Building a superpotential for a Coulomb centre inside an attractive shell, one function at a time

In the continuum in three dimensions, H = −½∇² + V(r) in atomic units, with V(r) = −1/r − 0.1e^(−(r − 6)²). Bound the lowest level E with ℓ = 0 and with ℓ = 1 by factorizing H. Errors are relative to the binding energy.

Bounds are rounded outwards (lower ones down, upper ones up). Errors come from the printed numbers, unless stated otherwise.

For ℓ = 0 and any φ(r), let A = d/dr − 1/r + φ. On reduced radial functions H = ½A†A + L, where L = V + ½(φ′ + 2φ/r − φ²), so E ≥ inf L (Barta), as A†A ≥ 0. If the solution of Au = 0 has a finite norm and energy, it gives the upper bound ⟨L⟩. Maximizing inf L is a convex problem. Of 27 candidate terms, each step adds the one that does best and can be rounded and proved in interval arithmetic, with near ties going to the shorter formula. A few of the others, picked by rank, are compared with it, using unrounded and uncertified optima. The tables give each step's bounds, L at a few radii, and the time to round and prove the lower bound. Errors are measured from the middle of the node count's interval.

1. Alone, 1/(5 + r) leaves an error of 17%. Using a constant instead would make it 1.2 times as large, and using e^(−0.2r) instead would make it 1.2 times as large. With φ = 6/(5 + r), L = −1/r − 0.1e^(−(r − 6)²) + 6/(r(5 + r)) − 21/(5 + r)² ≥ −0.585, tightest at r ≈ 0.92. Here u = r (5 + r)⁻⁶.
2. Adding r e^(−0.2r) removes 95% of the error. That gain would be 99.6% as large with r e^(−0.04r²), 81% with a constant and under 1% with 1/r. With φ = 5/(5 + r) + 0.2r e^(−0.2r), L = −1/r + 0.3e^(−0.2r) − 0.02r e^(−0.2r) − 0.1e^(−(r − 6)²) + 5/(r(5 + r)) − 0.02r²e^(−0.4r) − r e^(−0.2r)/(5 + r) − 15/(5 + r)² ≥ −0.5047, tightest at r ≈ 1.4. Here u = r (5 + r)⁻⁵ exp(5e^(−0.2r) + r e^(−0.2r)).
3. Adding r/(25 + r²) removes 46% of the error. That gain would be 93% as large with r/√(1 + r²), 85% with e^(−r) and 28% with a constant. With φ = 5.02/(5 + r) + 0.137r e^(−0.2r) + 1.27r/(25 + r²), φ′ = −5.02/(5 + r)² + 0.0274(5 − r)e^(−0.2r) − 1.27(5 + r)(r − 5)/(25 + r²)² and L ≥ −0.5027, tightest at r ≈ 0.53, 1.6 and 5.8.

A validated node count gives −0.500334 < E < −0.500333.
step | lower | error | upper | error | L(0.2) | L(0.67) | L(1.3) | L(2.4) | L(5) | time
1 | −0.585 | 17% | −0.486 | 2.9% | −0.007 | −0.566 | −0.566 | −0.462 | −0.327 | 10 ms
2 | −0.5047 | 0.87% | −0.50014 | 0.039% | −0.5003 | −0.5025 | −0.5046 | −0.4979 | −0.4648 | 20 ms
3 | −0.5027 | 0.47% | −0.50023 | 0.021% | −0.4970 | −0.5026 | −0.5025 | −0.4999 | −0.4738 | 50 ms

Refitting without one term multiplies the final unrounded error by ∞ (1/(5 + r)), 2.7 (r e^(−0.2r)) and 1.9 (r/(25 + r²)). At step 3 the dual optimum (uncertified), the lowest-energy distribution that these terms can't rule out, puts probabilities 0.262, 0.655 and 0.083 at r ≈ 0.467, 1.63 and 5.76. Its ⟨r⟩ ≈ 1.67 and ⟨V⟩ ≈ −0.985 compare with the true 1.51 and −0.998.

For ℓ = 1, L = V + ½(φ′ + 4φ/r − φ²).

1. Alone, 1/(20 + r) leaves an error of 45%. Using e^(−0.05r) instead would make it about the same, and using 1/√r instead would make it 1.1 times as large. With φ = 10/(20 + r), L = −1/r − 0.1e^(−(r − 6)²) + 20/(r(20 + r)) − 55/(20 + r)² ≥ −0.22, tightest at r ≈ 6.0. Here u = r² (20 + r)⁻¹⁰.
2. Adding r e^(−0.5r) removes 7.3% of the error. That gain would be 69% as large with r/(4 + r²). With φ = 14/(20 + r) − 0.29r e^(−0.5r), L = −1/r − 0.1e^(−(r − 6)²) + 28/(r(20 + r)) − 0.725e^(−0.5r) + 0.0725r e^(−0.5r) − 105/(20 + r)² + 4.06r e^(−0.5r)/(20 + r) − 0.04205r²e^(−r) ≥ −0.215, tightest at r ≈ 1.3 and 6.0. Here u = r² (20 + r)⁻¹⁴ exp(−1.16e^(−0.5r) − 0.58r e^(−0.5r)).
3. Adding r e^(−0.25r²) removes 21% of the error. That gain would be 94% as large with r e^(−r). With φ = 16/(20 + r) − 0.57r e^(−0.5r) + 0.3r e^(−0.25r²), φ′ = −16/(20 + r)² + 0.285(r − 2)e^(−0.5r) + 0.15(2 − r²)e^(−0.25r²) and L ≥ −0.202, tightest at r ≈ 2.4 and 6.0.

A validated node count gives −0.15184 < E < −0.15183.
step | lower | error | upper | error | L(1) | L(3.1) | L(5.1) | L(7.2) | L(10) | time
1 | −0.22 | 45% | −0.137 | 9.8% | −0.172 | −0.146 | −0.172 | −0.135 | −0.094 | 20 ms
2 | −0.215 | 42% | −0.1489 | 1.9% | −0.199 | −0.137 | −0.158 | −0.139 | −0.114 | 30 ms
3 | −0.202 | 33% | −0.1500 | 1.2% | 0.042 | −0.177 | −0.145 | −0.134 | −0.125 | 40 ms

At step 3 the dual optimum (uncertified), the lowest-energy distribution that these terms can't rule out, puts probabilities 0.254 and 0.746 at r ≈ 2.37 and 6.07. Its ⟨r⟩ ≈ 5.13 and ⟨V⟩ ≈ −0.304 compare with the true 5.23 and −0.260.

These factorizations alone put the excitation energy between 0.298 and 0.353.